Casimir bounds for Cu₉Ni₃ as a 12-site fragment of the triangular lattice

Sites 1, 2, 3, 5, 7, 8, 9, 11, 12 are Cu²⁺ (s = 1/2); sites 4, 6, 10 are Ni²⁺ (s = 1). H = Σ J Sᵢ·Sⱼ over 18 bonds (model values, cm⁻¹):
J = 40 on the path 3–4–…–7, the path 8–9–…–12, 1–3, 1–4, 2–6, 2–7, 4–8, 5–8, 5–9, 6–9, 8–10, 10–12
Bound E₀, the lowest of its 13,824 energies, by splitting H into solvable pieces.

Bounds are rounded outwards (lower ones down, upper ones up). Gaps, the slack and its shares come from the printed numbers.

If H is a sum of pieces, E₀ is at least the sum of their lowest eigenvalues. S(A) sums the spins on the sites A, so S(A)² = Σ s(s+1) + 2Σ Sᵢ·Sⱼ. Two such spins of sizes a and b, coupled to c (written a ⊗ b → c), have S(A)·S(B) = [c(c+1) − a(a+1) − b(b+1)]/2. Images are under the 48 symmetries generated by (11 12), (2 7), (2 11)(5 8)(6 10)(7 12) and (1 2)(3 7)(4 6)(8 9).

Minimizing each bond, E₀ ≥ −6×40×(1/2)×(1/2 + 1) − 12×40×(1/2)×(1 + 1) = −660. That would need S₅·S(4,6,8,9) = −2×1 − 2×0.75 = −3.5, below its minimum −2.

A star is a site with some of its neighbours. A linear program shares the couplings among stars:
  20 S₄·S(1,3,5,8) ≥ −20×1×(2 + 1) = −60; likewise S₆·S(2,5,7,9) and S₁₀·S(8,9,11,12)
  20 S₅·S(4,6,8,9) ≥ −20×(1/2)×(3 + 1) = −40; likewise S₈·S(4,5,9,10) and S₉·S(5,6,8,10)
  20 S₁·S(3,4) ≥ −20×(1/2)×(3/2 + 1) = −25; likewise S₂·S(6,7), S₃·S(1,4), S₇·S(2,6), S₁₁·S(10,12) and S₁₂·S(10,11)
Pairs in several pieces get their full J: 2×20 = 40 on 1–3, 1–4, 4–5, 5–8 (and pairs equivalent by symmetry). So E₀ ≥ −3×60 − 3×40 − 6×25 = −450. No weights do better: ⟨Sᵢ·Sⱼ⟩ = −0.5 on 1–3, 2–7, 11–12; −0.75 on 1–4, 2–6, 3–4, 4–5, 4–8, 5–6, 6–7, 6–9, 8–10, 9–10, 10–11, 10–12; −0.25 on 5–8, 5–9, 8–9 obeys all such inequalities at this energy. But it makes S(1,3,4)² = 3.5 + 2×(−0.5 − 2×0.75) = −0.5, below its minimum 0.

Adding triangles:
  20 S(1,3,4)² ≥ 0; likewise S(2,6,7)² and S(10,11,12)²
  20 S(4,5,8)² ≥ 0; likewise S(5,6,9)² and S(8,9,10)²
Subtract the squares' s(s+1) terms, 240×0.75 + 120×2 = 420. So E₀ ≥ −420. Bicliques such as S(4,9)·S(5,8) gain nothing.

S(A)², S(B)² and S(A)·S(B) commute, so mixed pieces are solvable too, bonded or not:
  26.6 S₄·S(1,3,5,8) + 6.6 S(1,3,5,8)² is least at 1 ⊗ 2 → 1: 26.6×(−3) + 6.6×6 = −40.2 [3 images]
  8 S₅·S(4,6,8,9) + 0.9 S(4,6,8,9)² is least at 1/2 ⊗ 2 → 3/2: 8×(−1.5) + 0.9×6 = −6.6 [3 images]
  −1.8 S(4,5)·S(9,10) + 0.6 S(4,5)² + 0.6 S(9,10)² is least at 3/2 ⊗ 3/2 → 3: −1.8×2.25 + 0.6×3.75 + 0.6×3.75 = 0.45 [3 images]
  2.4 S(4,9)·S(5,8) + 3 S(5,8)² is least at 3/2 ⊗ 1 → 1/2: 2.4×(−2.5) + 3×2 = 0 [3 images]
  13.4 S₄·S(1,3) + 13.4 S(1,3)² is least at 1 ⊗ 1 → 0: 13.4×(−2) + 13.4×2 = 0 [3 images]
  −13.2 S₁·S₅ ≥ −13.2×(1/2)×(1/2) = −3.3; likewise S₁·S₈, S₂·S₅, S₂·S₉, S₃·S₅, S₃·S₈, S₅·S₇, S₇·S₉, S₈·S₁₁, S₈·S₁₂, S₉·S₁₁ and S₉·S₁₂
Pairs in several pieces get their full J: 26.8 + 13.2 = 40 on 1–3; 26.6 + 13.4 = 40 on 1–4; 13.2 − 13.2 = 0 on 1–5; 26.6 + 8 + 2.4 + 1.8 + 1.2 = 40 on 4–5; 1.8 − 1.8 = 0 on 4–6; 2×1.8 − 2×1.8 = 0 on 4–9; 13.2 + 2×8 + 6 + 2×2.4 + 1.8 − 1.8 = 40 on 5–8 (and pairs equivalent by symmetry). Subtract the squares' s(s+1) terms, 9×2 + 186.6×0.75 = 157.95. So E₀ ≥ −3×40.2 − 3×6.6 + 3×0.45 − 12×3.3 − 157.95 = −336.6.

Any state's mean energy bounds E₀ from above. A collinear state with 4, 6, 10 down frustrates 1–3, 2–7, 5–8, 5–9, 8–9, 11–12 and gives −12×20 + 6×10 = −180. In a coupled state Sᵢ acts as gᵢS(A) (projection theorem), with g = 1 at first. Joining A to B adds the energy K times the product S(A)·S(B), where K = Σ J gᵢgⱼ over the bonds between them:
  Align S(1,3,5) to 3/2: g = 1/3, inner bonds 40×0.25 = 10.
  Align S(2,7,9) to 3/2: g = 1/3, inner bonds 40×0.25 = 10.
  Align S(8,11,12) to 3/2: g = 1/3, inner bonds 40×0.25 = 10.
  S(1,3,5) with S₄, 3/2 ⊗ 1 → 1/2: product (0.75 − 3.75 − 2)/2 = −2.5, K = 3×40×(1/3) = 40, energy −100; g scales by (3.75 − 2.5)/0.75 = 5/3 and −2/3.
  S(1,3,4,5) with S(2,7,9), 1/2 ⊗ 3/2 → 2: product (6 − 0.75 − 3.75)/2 = 0.75, K = 40×(1/3)×(5/9) = 200/27, energy 50/9; g scales by (0.75 + 0.75)/6 = 1/4 and 3/4.
  S(1…5,7,9) with S₆, 2 ⊗ 1 → 1: product (2 − 6 − 2)/2 = −3, K = 3×40×(1/4) + 40×(5/36) = 320/9, energy −320/3; g scales by (6 − 3)/2 = 3/2 and −1/2.
  S(8,11,12) with S₁₀, 3/2 ⊗ 1 → 1/2: product (0.75 − 3.75 − 2)/2 = −2.5, K = 3×40×(1/3) = 40, energy −100; g scales by (3.75 − 2.5)/0.75 = 5/3 and −2/3.
  S(1…7,9) with S(8,10,11,12), 1 ⊗ 1/2 → 3/2: product (3.75 − 2 − 0.75)/2 = 0.5, K = 40×(−1/4)×(5/9) + 40×(5/24)×(5/9) + 40×(3/8)×(5/9) + 40×(−2/3)×(3/8) = −70/27, energy −35/27.
So E₀ ≤ 3×10 − 2×100 + 50/9 − 320/3 − 35/27 = −7355/27, with S = 3/2.

method | certified E₀ | relative gap to −292.62
18 bonds | ≥ −660.00 | 126%
+ 72 stars | ≥ −450.00 | 54%
+ 7 triangles | ≥ −420.00 | 44%
+ 3 bicliques | ≥ −420.00 | 44%
27 pieces as above | ≥ −336.60 | 15%
best mixed pieces found on pairs, ≤ 6 connected sites, stars or bicliques (<0.1 s) | ≥ −336.20 | 15%
SDP, ⟨O†O⟩ ≥ 0 for O linear in the spins (10 moments, <0.1 s) | ≥ −420.01 | 44%
SDP, O quadratic (135 moments, 0.2 s) | ≥ −303.56 | 3.7%
collinear | ≤ −180.00 | 38%
coupled | ≤ −272.40 | 6.9%
diagonalization (blocks ≤ 733, 0.3 s) | −292.63 to −292.62 | 0

Uncertified ⟨Sᵢ·Sⱼ⟩, averaged over images, in the ground state (coupled state in brackets): 0.250 (0.250) on 1–3, −0.803 (−0.806) on 1–4, −0.621 (−0.505) on 4–5, 0.159 (0.100) on 5–8. The last split's slack, −292.62 + 336.6 = 43.98, divides among its pieces by how far their means in that state (from unrounded correlations) exceed their minima:
piece | mean | minimum | share with images
13.4 S₄·S(1,3) + 13.4 S(1,3)² | 5.27 | 0 | 36%
2.4 S(4,9)·S(5,8) + 3 S(5,8)² | 3.24 | 0 | 22%
8 S₅·S(4,6,8,9) + 0.9 S(4,6,8,9)² | −4.2 | −6.6 | 16%
−13.2 S₁·S₅ | −2.85 | −3.3 | 12%
26.6 S₄·S(1,3,5,8) + 6.6 S(1,3,5,8)² | −39.14 | −40.2 | 7%
−1.8 S(4,5)·S(9,10) + 0.6 S(4,5)² + 0.6 S(9,10)² | 1.34 | 0.45 | 6%
Rounding makes the shares total 99%.

Diagonalization finds S = 3/2 for the ground state. It puts other total spins, led by 1/2, above −291.46, so at least 1.16 cm⁻¹ higher.